Density-matrix conditions for a seven-site cluster with 10 bonds in the attractive Hubbard model

The seven sites have one orbital each, and the 10 bonds are 1–2–…–7, 1–6, 2–6, 3–5 and 3–7. The Hamiltonian is H = −t Σ hᵢⱼ + U Σ nᵢ↑nᵢ↓, where hᵢⱼ = Σσ (c†ᵢσ cⱼσ + h.c.) hops along a bond. Here t = 1 and U = −2, so energies are in units of t.

We bound E₀, the lowest energy of this finite lattice model with seven electrons and any spin, by minimizing ⟨H⟩ under conditions that every two-electron density matrix obeys. The dual solutions are verified in interval arithmetic.

Bounds are rounded outwards (lower ones down, upper ones up, after a tiny safety margin that can shift even round values). Gaps, gains and their percentages come from the printed numbers.

The one-electron levels are −3.018, −1.414, −0.310, 0, 0.870, 1.414 and 2.458, so seven free electrons leave an open shell, with one in the orbital at 0. The best determinant found gives E₀ ≤ −13.114 and a Lanczos vector of spin 1/2 over 1225 determinants gives E₀ ≤ −13.434, a correlation energy of 0.320.

Averaged over spin rotations and the symmetry (1↔4, 2↔5, 3↔6), the one- and two-electron density matrices have 353 distinct entries, which fix ⟨H⟩ and are tied by ⟨Σnᵢ⟩ = 7 and ⟨c†c(Σnᵢ − 7)⟩ = 0. Condition D asks for ⟨A†A⟩ ≥ 0 for every combination A of products cc, which gives blocks of 28 singlet and 21 triplet pairs. Alone, it lets all 21 electron pairs take the ground state of two electrons with the one-body terms divided by 6. That energy is at least −2.1911 for a singlet and −0.7387 for a triplet, so E₀ ≥ 21×(−2.1911) = −46.0131. This puts 3.19 electrons in one orbital.

Q does the same for c†c†, and G for c†c less a constant, with 49 charge and 49 spin operators. T1 and T2 ask for ⟨A†A + AA†⟩ ≥ 0 with A made of ccc or of c†cc, in which three-electron terms cancel; T2 has 343 spin-½ and 147 spin-3/2 operators. Symmetry splits the blocks further.

conditions | largest block | seconds | E₀ ≥ | gap/correlation energy
DQ | 16 | 0.1 | −42.001 | 8927%
DG | 25 | 0.2 | −13.837 | 126%
DQG | 25 | 0.3 | −13.745 | 97%
DQG + T1 | 56 | 0.5 | −13.602 | 53%
DQG + T2 terms within a bond | 34 | 0.3 | −13.745 | 97%
DQG + T2 terms on any two sites | 67 | 0.5 | −13.723 | 90%
DQG + T1 + T2 | 172 | 4.6 | −13.516 | 26%
DQG at Sᶻ = ½, without the spin average | 49 | 1.8 | −13.520 | 27%

The optima found violate the missing conditions by these lowest eigenvalues, for A with a unit vector of coefficients over distinct products of spin orbitals.

optimum | Q (singlet, triplet) | G (charge, spin) | T1 (spin ½, 3/2) | T2 (spin ½, 3/2)
D | −1.4, −1.4 | −5.5, −8.0 | −1.8, −1.8 | −8.0, −8.0
DQ | imposed | −0.18, −2.5 | −0.50, −0.50 | −2.5, −2.5
DG | −0.13, −0.082 | imposed | −0.13, −0.094 | −0.15, −0.12
DQG | imposed | imposed | −0.041, −0.047 | −0.033, −0.027
DQG + T1 | imposed | imposed | imposed | −0.013, −0.015

A most violated T2 operator at the DQG optimum has 0.2%, 45.3% and 54.5% of its weight on one, two and three sites. Of the 0.229 that T1 and T2 gain together, T1 alone brings 62% and T2 within bonds 0%. Taking one block out of DQG lowers its unrounded bound by 28.256 for G's spin block, 0.039 for Q's triplets, 0.037 for G's charge block, 0.034 for D's singlets, 0.029 for D's triplets and 0.029 for Q's singlets. Some of the uncertified optimal moments compare with the symmetry-averaged trial state's as follows.

moment | DQ | DQG | all five | trial state
⟨n₁⟩ | 1.000 | 0.815 | 0.804 | 0.782
⟨n₂⟩ | 1.000 | 0.979 | 0.966 | 0.955
⟨n₃⟩ | 1.000 | 0.979 | 0.956 | 0.932
⟨n₇⟩ | 1.000 | 1.455 | 1.548 | 1.662
⟨n₁↑n₁↓⟩ | 3.000 | 0.260 | 0.237 | 0.211
⟨n₂↑n₂↓⟩ | 3.000 | 0.346 | 0.304 | 0.272
⟨n₃↑n₃↓⟩ | 3.000 | 0.334 | 0.285 | 0.243
⟨n₇↑n₇↓⟩ | 3.000 | 0.631 | 0.667 | 0.713
⟨h₁₂⟩ | 0.000 | 1.249 | 1.289 | 1.349
⟨h₁₆⟩ | 0.000 | 1.033 | 1.059 | 1.092
⟨h₂₃⟩ | 0.000 | 0.672 | 0.653 | 0.623
⟨h₂₆⟩ | 0.000 | 0.594 | 0.625 | 0.660
⟨h₃₇⟩ | 0.000 | 0.814 | 0.813 | 0.828
⟨S₁·S₂⟩ | 0.000 | −0.102 | −0.111 | −0.120
⟨S₁·S₆⟩ | 0.000 | −0.073 | −0.077 | −0.083
⟨S₂·S₃⟩ | 0.000 | −0.030 | −0.021 | −0.017
⟨S₂·S₆⟩ | 0.000 | −0.029 | −0.022 | −0.024
natural occupation 3 | 1.000 | 1.734 | 1.833 | 1.945
natural occupation 4 | 1.000 | 1.111 | 1.057 | 0.999
natural occupation 5 | 1.000 | 0.144 | 0.113 | 0.054

As U varies, the first three rungs give these lower bounds.

U | best determinant | trial spin | E₀ ≤ | DQ | DG | DQG | last gap/correlation energy
−4 | −17.150 | 1/2 | −18.070 | −84.001 | −19.255 | −19.167 | 119%
1 | −7.742 | 1/2 | −7.839 | −8.105 | −7.909 | −7.890 | 53%
2 | −6.067 | 1/2 | −6.444 | −7.200 | −6.715 | −6.642 | 53%
4 | −3.524 | 1/2 | −4.391 | −6.041 | −5.074 | −4.974 | 67%
8 | −1.932 | 1/2 | −2.491 | −4.701 | −3.333 | −3.240 | 134%
16 | −0.991 | 1/2 | −1.324 | −3.344 | −1.929 | −1.869 | 164%